A renormalized lower bound for a spin-½ chain with XXZ, ZXX and X terms

Each site n ∈ ℤ has a spin ½, with Pauli matrices Xₙ, Yₙ, Zₙ, and

H = Σₙ [XₙXₙ₊₁Zₙ₊₂ + ZₙXₙ₊₁Xₙ₊₂ + 0.25 Xₙ].

Bound the ground-state energy per site, e, by consistent marginals that a matrix-product tensor compresses.

Bounds are rounded outwards (lower ones down, upper ones up). Gaps come from the printed numbers.

Take the matrix-product state with A(↑) = [[−3, 2], [−2, −2]] and A(↓) = [[5, 1], [−1, 1]]. On the entries 11, 12, 22 of a symmetric M, its transfer map M → ΣAMAᵀ is [[34, −2, 5], [1, 6, −3], [5, 6, 5]], with leading eigenvalue 34.82. Contracting with the left and right fixed points [[0.854, −0.014], [−0.014, 0.146]] and [[0.854, 0.014], [0.014, 0.146]] (shown rounded) gives ⟨XₙXₙ₊₁Zₙ₊₂⟩ = −0.44954, ⟨ZₙXₙ₊₁Xₙ₊₂⟩ = −0.44954 and ⟨Xₙ⟩ = −0.78910, so e ≤ −1.0963. Bond dimension χ = 48 gives e ≤ −1.1658. The best product state found has −0.9761, which puts the correlation energy at about 0.1897. Gaps to −1.1658, in brackets below, are fractions of that.

Minimizing the energy over density matrices of a window whose left and right marginals agree gives e ≥ −2.016 on 3 sites (448%), −1.465 on 4 (158%), −1.235 on 5 (36%), −1.226 on 6 (32%) and −1.203 on 7 (20%), the last in 3 s.

Beyond six sites, keep only ω = (1⊗W⊗1)ρ(1⊗W⊗1)ᵀ, of side 4χ², where W sends the inner spins to the product of their matrices: ↑↑ → [[5, −10], [10, 0]], ↑↓ → [[−17, −1], [−8, −4]], ↓↑ → [[−17, 8], [1, −4]], ↓↓ → [[24, 6], [−6, 0]], and so on. If R and L multiply in one more spin's matrix on the right and on the left, the next length's ω′ ⪰ 0 has tr_right ω′ = (1⊗R)ω(1⊗R)ᵀ and tr_left ω′ = (L⊗1)ω(L⊗1)ᵀ. The true state meets all these conditions whatever the tensor, so each entry below is a lower bound on e. A column ends when it stalls, closes the gap or grows costly.

sites | side of ρ | the tensor above | a χ = 3 tensor with energy −1.1585 | a χ = 4 tensor with energy −1.1609
8 | 256 | −1.201 (19%), 0.2 s | −1.180 (7.5%), 0.6 s | −1.177 (5.9%), 4 s
12 | 4096 | −1.200 (18%), 0.3 s | −1.1751 (4.9%), 2 s | −1.1709 (2.7%), 13 s
16 | 65536 | not run | −1.1743 (4.5%), 3 s | −1.1698 (2.1%), 22 s
24 | 2²⁴ | not run | −1.1741 (4.4%), 4 s | −1.1694 (1.9%), 46 s
32 | 2³² | not run | −1.1741 (4.4%), 7 s | not run

Compression leaves a gap of 0.0036 at best in this table, 10 times smaller than the 0.0372 of seven full sites. A random χ = 2 tensor gives −1.218 (28%) on 12 sites. Altogether −1.1694 ≤ e ≤ −1.1658. The lower bound comes from the table's entry for 24 sites and χ = 4, and the upper from the state with χ = 48, by separate certificates that are not printed.

uncertified mean | optimum on 24 sites, χ = 4 | a trial state of large χ
XₙXₙ₊₁Zₙ₊₂ | −0.4982 | −0.4931
ZₙXₙ₊₁Xₙ₊₂ | −0.4982 | −0.4931
Xₙ | −0.6917 | −0.7185